Matching powers in a factorization for a linear rotor in an axial field

(a) A linear rotor has H = L² + V with V = −(25/4) cos²θ + 2 cos³θ − 4 cos⁴θ, in units of its rotational constant. E₀ is its lowest energy with L_z = 1. Choose the factorization so as to cancel as much of V as possible. Does it give E₀ exactly?
(b) As in (a), with V = −(33/4) cos²θ + 6 cos³θ − 4 cos⁴θ.
(c) As in (a), with V = −15 cos²θ + 12 cos³θ − 4 cos⁴θ.

Bounds are rounded outwards (lower ones down, upper ones up). Percentages come from the rounded numbers as printed.

(a) Writing ψ = f(θ) sin θ e^(iϕ) turns H into −∇² + V on f, where ∇²f = f″ + 3f′ cot θ, with weight sin³θ, and V gains the constant 2. With c = cos θ ∈ [−1, 1] and the constant 2 included, V = −4c⁴ + 2c³ − 25c²/4 + 2.

For real W(θ), integrating ‖f′ + Wf‖² by parts gives H = A†A + U, with A = d/dθ + W and U = V + div W − W², where div W = W′ + 3W cot θ. As A†A ≥ 0, E₀ ≥ inf U, and a number lies under U if the difference can be written with no negative term. Take W = (ac + b) sin θ, and cancel the coefficients in U of
  c⁴: a² − 4 = 0, take a = 2
  c³: 2ab + 2 = 4b + 2 = 0, so b = −1/2

With W = (2c − 1/2) sin θ,
  div W = 10c² − 2c − 2 and W² = −4c⁴ + 2c³ + 15c²/4 − 2c + 1/4
  U = −1/4
is constant. A annihilates χ = exp(−∫W), and χ is smooth and bounded. So E₀ = −1/4 exactly.

For comparison: take f = 1 − c + 2c², so that f′ = (1 − 4c) sin θ. Averaging over the normalized measure, ⟨cⁿ⁺²⟩/⟨cⁿ⟩ = (n + 1)/(n + 5) and odd moments vanish, so ⟨c²⟩ = 1/5, ⟨c⁴⟩ = 3/35, ⟨c⁶⟩ = 1/21 and ⟨c⁸⟩ = 1/33. Then
  norm = ⟨4c⁴ − 4c³ + 5c² − 2c + 1⟩ = 12/35 + 1 + 1 = 82/35
  kinetic = ⟨−16c⁴ + 8c³ + 15c² − 8c + 1⟩ = −48/35 + 3 + 1 = 92/35
  potential = ⟨−16c⁸ + 24c⁷ − 53c⁶ + 43c⁵ − 125c⁴/4 + 13c³/2 + 15c²/4 − 4c + 2⟩ = −16/33 − 53/21 − 75/28 + 3/4 + 2 = −1357/462
and E₀ ≤ (92/35 − 1357/462)/(82/35) = −713/5412 < −0.131. That is too high by 0.99% of the height above the bottom of the well (12.0).

(b) With c = cos θ ∈ [−1, 1] and the constant 2 included, V = −4c⁴ + 6c³ − 33c²/4 + 2.

Take W = (ac + b) sin θ, and cancel the coefficients in U of
  c⁴: a² − 4 = 0, take a = 2
  c³: 2ab + 6 = 4b + 6 = 0, so b = −3/2

With W = (2c − 3/2) sin θ,
  div W = 10c² − 6c − 2 and W² = −4c⁴ + 6c³ + 7c²/4 − 6c + 9/4
  U = −9/4
is constant. A annihilates χ = exp(−∫W), and χ is smooth and bounded. So E₀ = −9/4 exactly.

For comparison: take f = 1 − 2c + 3c², so that f′ = (2 − 6c) sin θ. Averaging over the normalized measure, ⟨cⁿ⁺²⟩/⟨cⁿ⟩ = (n + 1)/(n + 5) and odd moments vanish, so ⟨c²⟩ = 1/5, ⟨c⁴⟩ = 3/35, ⟨c⁶⟩ = 1/21 and ⟨c⁸⟩ = 1/33. Then
  norm = ⟨9c⁴ − 12c³ + 10c² − 4c + 1⟩ = 27/35 + 2 + 1 = 132/35
  kinetic = ⟨−36c⁴ + 24c³ + 32c² − 24c + 4⟩ = −108/35 + 32/5 + 4 = 256/35
  potential = ⟨−36c⁸ + 102c⁷ − 745c⁶/4 + 175c⁵ − 185c⁴/2 + 15c³ + 47c²/4 − 8c + 2⟩ = −12/11 − 745/84 − 111/14 + 47/20 + 2 = −15637/1155
and E₀ ≤ (256/35 − 15637/1155)/(132/35) = −7189/4356 < −1.6503. That is too high by 3.7% of the height above the bottom of the well (16.0).

(c) With c = cos θ ∈ [−1, 1] and the constant 2 included, V = −4c⁴ + 12c³ − 15c² + 2.

Take W = (ac + b) sin θ, and cancel the coefficients in U of
  c⁴: a² − 4 = 0, take a = 2
  c³: 2ab + 12 = 4b + 12 = 0, so b = −3

With W = (2c − 3) sin θ,
  div W = 10c² − 12c − 2 and W² = −4c⁴ + 12c³ − 5c² − 12c + 9
  U = −9
is constant. A annihilates χ = exp(−∫W), and χ is smooth and bounded. So E₀ = −9 exactly.

For comparison: take f = 1 − 7c + 11c², so that f′ = (7 − 22c) sin θ. Averaging over the normalized measure, ⟨cⁿ⁺²⟩/⟨cⁿ⟩ = (n + 1)/(n + 5) and odd moments vanish, so ⟨c²⟩ = 1/5, ⟨c⁴⟩ = 3/35, ⟨c⁶⟩ = 1/21 and ⟨c⁸⟩ = 1/33. Then
  norm = ⟨121c⁴ − 154c³ + 71c² − 14c + 1⟩ = 363/35 + 71/5 + 1 = 179/7
  kinetic = ⟨−484c⁴ + 308c³ + 435c² − 308c + 49⟩ = −1452/35 + 87 + 49 = 3308/35
  potential = ⟨−484c⁸ + 2068c⁷ − 3947c⁶ + 3218c⁵ − 995c⁴ − 86c³ + 127c² − 28c + 2⟩ = −44/3 − 3947/21 − 597/7 + 127/5 + 2 = −27353/105
and E₀ ≤ (3308/35 − 27353/105)/(179/7) = −17429/2685 < −6.49. That is too high by 11% of the height above the bottom of the well (22.0).